Seven quantum particles joined as a network of 13 bonds: bounds from springs

Seven distinguishable particles of mass 1 move in the two-dimensional continuum at zero total momentum. They are bonded along 16, 17, 26, 27, 34, 35, 36, 37, 45, 46, 47, 56, 57, and H = Σpᵢ²/2mᵢ + Σ_bonds v(r), with ħ = 1. Bound the ground-state energy E for v = −1/r and v = r⁴.

Bounds are rounded outwards (lower ones down, upper ones up), and the constants in their formulas in the safe direction. Percentages come from the printed numbers.

If the kinetic energy is at least Σap², with each p conjugate to its bond, then E is at least the sum of the lowest levels e(a) of ap² + v. The naive split divides each particle's 1/2m equally among its bonds. Any springs kr²/2 on the bonds give a split that wastes nothing: if their ground state has ⟨r²⟩ = D on a bond, then a = kD²/2 and p = Σₗ⟨rₗ·r⟩pₗ/⟨r²⟩ (optimized Hall–Post). In the tables D, a and e are rounded down in turn, and sums count each bond of a row. For k = 1 the normal modes' z = ω² solve (z − 2)²(z − 5)³(z − 7) = 0, and are 2, 2, 5, 5, 5, 7, so Σω = ΣD ≈ 12.18.
bonds | naive a | D | a
16, 17, 26, 27 | 1/4 + 1/10 = 7/20 | 1.05386 | 0.55531
34, 35, 45 | 1/8 + 1/8 = 1/4 | 0.89442 | 0.39999
36, 37, 46, 47, 56, 57 | 1/8 + 1/10 = 9/40 | 0.88060 | 0.38772

For v = −1/r, scaling gives e(a) = −1/a. The best springs obey k ∝ 1/D^(3/2), solved by iteration (0.06 s) and rounded.
bond | naive e | e at k = 1 | tuned k | D | a | e
16 (×4) | −2.858 | −1.801 | 0.52 | 1.3927 | 0.5042 | −1.984
34 (×3) | −4.000 | −2.501 | 1 | 0.8998 | 0.4048 | −2.471
36 (×6) | −4.445 | −2.580 | 0.97 | 0.9201 | 0.4105 | −2.437
Summing over bonds gives E ≥ −50.102 (naive), −30.187 (k = 1) and −29.971 (tuned k). Parabolas α + 1.87 kr²/2 that touch v lie above it, so envelope theory gives Σα + Σω ≤ −22.464 + 10.952 × √1.87, and E ≤ −7.487. A Gaussian with variances sD has ⟨H⟩ ≤ 2.7380/s − 16.051/√s, so E ≤ −23.523 at s = 0.116. Write it as exp(−ρ²/4s). Any function of this hyperradius ρ sees at most −0.91267∇² − 52.040/ρ in 12 dimensions, the operator that reproduces those terms, so E ≤ −24.523.
Thus −29.971 ≤ E ≤ −24.523. Relative to the best upper bound, the three splits fall short by 104%, 23% and 22%, and the envelope misses by 69%. Tuning the springs closes 4% of the gap left at k = 1.

For v = r⁴, scaling gives e(a) ≥ 2.34482 a^(2/3). The best springs obey k ∝ D, solved by iteration (0.06 s) and rounded.
bond | naive e | e at k = 1 | tuned k | D | a | e
16 (×4) | 1.164 | 1.58416 | 1 | 1.06379 | 0.56582 | 1.60408
34 (×3) | 0.930 | 1.27294 | 0.89 | 0.95022 | 0.40179 | 1.27675
36 (×6) | 0.867 | 1.24677 | 0.88 | 0.93036 | 0.38085 | 1.23200
Summing over bonds gives E ≥ 12.648 (naive), 17.63608 (k = 1) and 17.63857 (tuned k). Parabolas α + 2.62 kr²/2 that touch v lie below it, so envelope theory gives Σα + Σω ≥ −4.730 + 11.704 × √2.62, and E ≥ 14.214. A Gaussian with variances sD has ⟨H⟩ ≤ 2.9262/s + 99.432 s², so E ≤ 17.913 at s = 0.245. Functions of its hyperradius see at most −0.97540∇² + 0.59186 ρ⁴ in 12 dimensions, so E ≤ 17.829.
Thus 17.63857 ≤ E ≤ 17.829. Relative to the best upper bound, the three splits fall short by 29%, 1.1% and 1.1%, and the envelope misses by 20%. Tuning the springs closes 1% of the gap left at k = 1.